Delsarte–Yudin bounds for 138 particles on the sphere S² with the Riesz repulsion 1/r²

N = 138 classical particles lie on the unit sphere in ℝ³, and r is the chord between two. The energy E sums 1/r² over all 9453 pairs, and E₀ is its minimum.

Bounds are rounded outwards (lower ones down, upper ones up). Gaps come from the printed bounds.

With t = x·y = 1 − r²/2, a pair has f(t) = 1/(2 − 2t). The zonal polynomials of S² are P₁ = t, P₂ = (3t² − 1)/2, P₃ = (5t³ − 3t)/2, P₄ = (35t⁴ − 30t² + 3)/8, P₅ = (63t⁵ − 70t³ + 15t)/8, P₆ = (231t⁶ − 315t⁴ + 105t² − 5)/16, … By the addition theorem, each structure factor S_k = 1 + (1/69) Σ_pairs P_k(t) is a sum of squares. For h = Σ c_k P_k,
E = 9522 c₀ − 69 h(1) + Σ_pairs (f − h) + 69 Σ_(k≥1) c_k S_k,
so E₀ ≥ 9522 c₀ − 69 h(1) if h ≤ f and c₁, c₂, … ≥ 0.

Where should h touch f? The uniform moments are ⟨t^j⟩ = 0, 1/3, 0, 1/5, 0, 1/7, 0, 1/9, 0, … If S₁ to S_m vanished, a particle's 137 partners would have Σ t^j = 138⟨t^j⟩ − 1 = −1, 45, −1, 133/5, −1, 131/7, −1, 43/3, −1, … up to j = m. Rule m, the Gauss or Radau quadrature for these sums, puts w partners at each root t of a polynomial. As f's derivatives are nonnegative, its Hermite interpolant there is an h ≤ f. Each has c_k ≥ 0, and proves E₀ ≥ 69 Σ w f. The last column is the rule's own 1 + Σ w P_(m+1)(t), which no real configuration can make negative. The table skips some m, and its entries are calculated from the unrounded t and w.
m | polynomial | t (w) | f(t) | lower bound | S_(m+1)
1 | 137t + 1 | −0.007 (137) | 0.4964 | 4692 | −67
2 | (t + 1)(34t − 11) | −1 (34.24), 11/34 (102.76) | 0.2500, 0.7391 | 5831 | −74
3 | 67t² + t − 22 | −0.581 (68.48), 0.566 (68.52) | 0.3163, 1.151 | 6936 | −52
4 | (t + 1)(55t² − 21t − 11) | −1 (15.22), −0.295 (70.18), 0.677 (51.6) | 0.2500, 0.3860, 1.549 | 7646 | −55
5 | 215t³ + 5t² − 127t − 1 | −0.776 (38.03), −0.008 (60.85), 0.761 (38.11) | 0.2815, 0.4961, 2.092 | 8323 | −43
7 | 2135t⁴ + 70t³ − 1800t² − 30t + 177 | −0.862 (23.8), −0.346 (44.62), 0.329 (44.63), 0.846 (23.95) | 0.2685, 0.3716, 0.7449, 3.253 | 9253 | −37
14 | degree 8 | −1 (2.13), −0.889 (12.62), …, 0.449 (23.66), 0.749 (17.13), 0.935 (8.45) | 0.2500, 0.2647, …, 0.9080, 1.989, 7.705 | 10703 | −26
20 | degree 11 | −1 (1.08), −0.943 (6.51), …, 0.645 (14.33), 0.826 (10.55), 0.947 (6.07) | 0.2500, 0.2573, …, 1.408, 2.876, 9.469 | 10911.4 | −5.8
21 | degree 11 | −0.982 (3.26), −0.903 (7.48), …, 0.649 (14.05), 0.827 (10.43), 0.947 (6.05) | 0.2523, 0.2627, …, 1.423, 2.891, 9.486 | 10912.6 | 9.0
At m = 22, the rule has a root outside (−1, 1). Rule 21 has S₂₃ = 24, S₂₄ = −9.5, S₂₅ = −7.5, S₂₆ = 2.9, S₂₇ = −2.8.

For an explicit h of degree 5, round the nodes to −0.8, −0.8, 0, 0, 0.8, 0.8 (doubled where h is tangent). Calculated unrounded and shown to 5 decimals, f's divided differences are
order 0: 0.27778, 0.27778, 0.5, 0.5, 2.5, 2.5
order 1: 0.15432, 0.27778, 0.5, 2.5, 12.5
order 2: 0.15432, 0.27778, 2.5, 12.5
order 3: 0.15432, 1.38889, 12.5
order 4: 0.7716, 6.94444
order 5: 3.85802
h = 0.27778 + 0.15432(t + 0.8) + 0.15432(t + 0.8)² + 0.15432(t + 0.8)²t + 0.7716(t + 0.8)²t² + 3.85802(t + 0.8)²t²(t − 0.8)
= 0.5 + 0.5t − 1.08025t² − 1.08025t³ + 3.85802t⁴ + 3.85802t⁵
= 0.91152 + 1.50529 P₁ + 1.48442 P₂ + 1.28258 P₃ + 0.88183 P₄ + 0.48991 P₅.
Here f − h = (t + 0.8)²t²(t − 0.8)² f⁽⁶⁾(ξ)/720 ≥ 0, h(1) = 6.5556 and E₀ ≥ 8227.

Rule 21 violates S₂₄ ≥ 0. Linear programs go further, with h ≤ f proved in interval arithmetic.
degree | k > 21 held at S_k ≈ 0 | nearest shells t (w) with w ≥ 0.01, uncertified | lower bound | next S_k ≤ −0.002 (k ≤ 52) | seconds
24 | 24 | 0.649 (14.02), 0.827 (10.42), 0.947 (6.05) | 10912.7 | S₂₅ = −17 | 0.1
25 | 24, 25 | 0.65 (13.91), 0.827 (10.39), 0.947 (6.05) | 10912.9 | S₂₆ = −15 | 0.1
26 | 24, 25, 26 | 0.652 (13.71), 0.828 (10.35), 0.947 (6.04) | 10913.2 | S₂₇ = −16 | 0.1
27 | 24, 25, 26, 27 | 0.656 (13.24), 0.828 (10.27), 0.947 (6.03) | 10913.6 | S₂₈ = −15 | 0.2
52 | 23, 24, 25, 26, 27, 28, 29, 30, 31, 32, 33, 34, 35, 36, 37, 40, 41, 42, 43, 46, 47, 48, 49, 50, 51, 52 | 0.797 (5.51), 0.846 (5.77), 0.948 (5.9) | 10918.2 | – | 0.4

The best of 1000 numerical descents has, numerically, the point group C2, 69 kinds of site and the Delaunay coordinations 5 (×12), 6 (×126), with t from −1 to 0.957. Its verified energy gives 10918.2 ≤ E₀ ≤ 10932.7. Relative to the upper bound, the gap is 57% at degree 1, 47% at 2, 37% at 3, 30% at 4, 24% at 5, 15% at 7, 2.1% at 14, 0.19% at 20, 0.18% at 21, 0.18% at 24, 0.18% at 25, 0.18% at 26, 0.17% at 27 and 0.13% at 52.

Of the remaining gap of 14.5, Σ (f − h) supplies 50.3% (all shares are uncertified, and from unrounded values). Here the trial's pairs are assigned to the relaxed optimum's nearest shell in t, for the first 7 of 24:
r | partners, relaxed | partners, trial | share of gap
0.323 | 5.90 | 5.91 | 46.6%
0.555 | 5.77 | 5.97 | 3.0%
0.638 | 5.51 | 5.48 | 0.4%
0.833 | 10.7 | 10.59 | 0.3%
0.936 | 4.92 | 5.55 | under 0.1%
1.069 | 5.86 | 4.81 | under 0.1%
1.108 | 8.76 | 9.52 | under 0.1%
The S_k supply 49.7%, with 28.1% from those that the next table leaves out. Forbidding P_k at degree 52 adds the last column to the relative gap. A 0 means zero within the solvers' tolerance.
k | c_k | relaxed S_k | trial S_k | share of gap | loss
1 | 2.69 | 0 | 5.8×10⁻⁸ | under 0.1% | 72%
2 | 3.26 | 0 | 2.0×10⁻⁵ | under 0.1% | 53%
16 | 0.253 | 0 | 0.036 | 4.4% | 1.1%
19 | 0.0350 | 0 | 0.036 | 0.6% | 0.17%
20 | 0.0100 | 0 | 0.26 | 1.2% | 0.030%
21 | 0 | 2.5 | 7.6 | 0% | 0
22 | 0 | 16 | 7.2 | 0% | 0
23 | 0.00564 | 0 | 0.74 | 2.0% | 0.0045%
24 | 0.0134 | 0 | 1.5 | 9.6% | 0.027%
27 | 0.0291 | 0 | 0.27 | 3.8% | 0.027%

No slack term can exceed the gap, so a ground state has every r ≥ 0.16 (by interval bounds on the last f − h; the trial's least is 0.294) and S₁ ≤ 14.5/(69c₁) ≤ 0.079, or |Σx| ≤ 3.4.